Closed-walk bounds for the Γ-matrix Kitaev model on a modulated square lattice, K = (3, 2)

Spins 3/2, each with five anticommuting Hermitian matrices Γ that square to 1, sit on an infinite square lattice with a periodic pattern of couplings. Its 2D cell has four sites (A1, A2, B, C), and B(−1,0) is B shifted by (−1,0) cells. Each cell's eight bonds form two symmetry classes:
class 1, K₁ = 3: A1–B, A1–B(−1,0), A2–B, A2–B(−1,0) (making one-dimensional strands)
class 2, K₂ = 2: A1–C(0,−1), A1–C(−1,−1), A2–C, A2–C(−1,0) (making one-dimensional strands)
A site uses a different Γ for each of its bonds in H = Σ K ΓᵢΓⱼ. Bound the ground-state energy per site, e, without assuming a flux sector.

Bounds are rounded outwards (lower ones down, upper ones up). Gaps come from the printed bounds.

Kitaev's mapping turns H into free Majorana fermions with conserved bond signs uᵢⱼ = −uⱼᵢ = ±1. For the best signs, e = −⟨|ε|⟩/2, averaged over the eigenvalues ε of Mᵢⱼ = iKuᵢⱼ. Row sums show |ε| ≤ 12. The moments μₙ = ⟨εⁿ⟩ count closed walks, and odd loops cancel against their reverses. Let w₁, w₂, w₃, w₄, w₅ be the mean product of iu around these loops, from −1 (π flux) to 1:
w₁: A1–B–A2–B(−1,0), one square a cell
w₂: A2–B–A2(1,0)–C, two squares a cell
w₃: A1–C(0,−1)–A2(0,−1)–C(−1,−1), one square a cell
w₄: A1–B–A2(1,0)–C–A2–B(−1,0), four hexagons a cell
w₅: A1–B–A1(1,0)–C(0,−1)–A2(0,−1)–C(−1,−1), four hexagons a cell
With ΣK² = 26 at A1, 36 at B and 16 at C,
  μ₂ = 26
  μ₄ = 1258 + 162w₁ + 144w₂ + 32w₃
  μ₆ = 72488 + 21384w₁ + 16848w₂ + 3264w₃ + 3888w₄ + 1728w₅
  μ₈ = 4544400 + 2101464w₁ + 1572768w₂ + 290304w₃ + 679104w₄ + 267264w₅ + 269096v
where −1 ≤ v ≤ 1 averages the 36 further loops a cell that 8 steps can trace.

Cauchy–Schwarz gives e ≥ −√μ₂/2 ≥ −2.5496. An even polynomial that touches t = |ε| from above at 3 and 7 uses more:
  53361 + 9223t² − 137t⁴ + t⁶ − 42000t = (t − 3)²(t − 7)²(121 + 20t + t²) ≥ 0.
Averaging gives 42000⟨|ε|⟩ ≤ 193301 − 810w₁ − 2880w₂ − 1120w₃ + 3888w₄ + 1728w₅, which is at most 203727, at w₁ = −1, w₂ = −1, w₃ = −1, w₄ = 1 and w₅ = 1. So e ≥ −67909/28000 > −2.4254.

For a trial sector, take u = 1 along each bond as listed, but −1 on A1–B and A2–C, repeated in every cell. Then w₁ = −1, w₂ = −1, w₃ = −1, w₄ = 1 and w₅ = 1, and this sector has μ₄ = 920 and μ₆ = 36608. Hölder's inequality gives e ≤ −√(μ₂³/μ₄)/2 ≤ −2.1854, and polynomials under |ε| of degree 8 and 60 give −2.3542 and −2.3994. An uncertified band sum is −2.3997.

Any even polynomial above |ε| on [0, 12] bounds e from below once every loop is given its worst flux. A linear program picks one of each degree, and Sturm's theorem checks it. The last two columns describe the uncertified optimum, and like the gap they use the loop relations.
degree | loop types | e ≥ | with loop relations | relative gap to −2.3994 | touches at t | w₁, w₂, w₃, w₄
2 | 0 | −2.5496 | −2.5496 | 6.3% | 5.1 | –
4 | 3 | −2.5073 | −2.5073 | 4.5% | 4.9, 12.0 | −1, −1, −1
6 | 5 | −2.4189 | −2.4183 | 0.79% | 3.2, 6.5 | −1, −1, −1, 1
8 | 24 | −2.4189 | −2.4161 | 0.70% | 3.2, 6.4, 12.0 | −1, −1, −1, 1
10 | 67 | −2.4189 | −2.4091 | 0.40% | 2.9, 5.8, 7.1 | −0.99, −0.99, −0.99, 1
Loops of types 1 and 2 merge into one of type 4, whose sign is their product. That relation requires w₁ − w₂ + w₄ ≤ 1. Without the relations, the optimum at degree 6 has w₁ = −0.92, w₂ = −1 and w₄ = 1, which makes the left side 1.08.

The best lower bound is the table's entry for degree 10 with loop relations, from a separate polynomial that isn't printed. So −2.4091 ≤ e ≤ −2.3994. At degree 10 with the loop relations, w₁ ≥ −0.84 would force e ≥ −2.3988, so over 92% of those squares have π flux; and w₂ ≥ −0.88 would force e ≥ −2.3992, so over 94% of those squares have π flux; and w₃ ≥ −0.76 would force e ≥ −2.3993, so over 88% of those squares have π flux. Only w₁, w₂ and w₃ were tested in this way.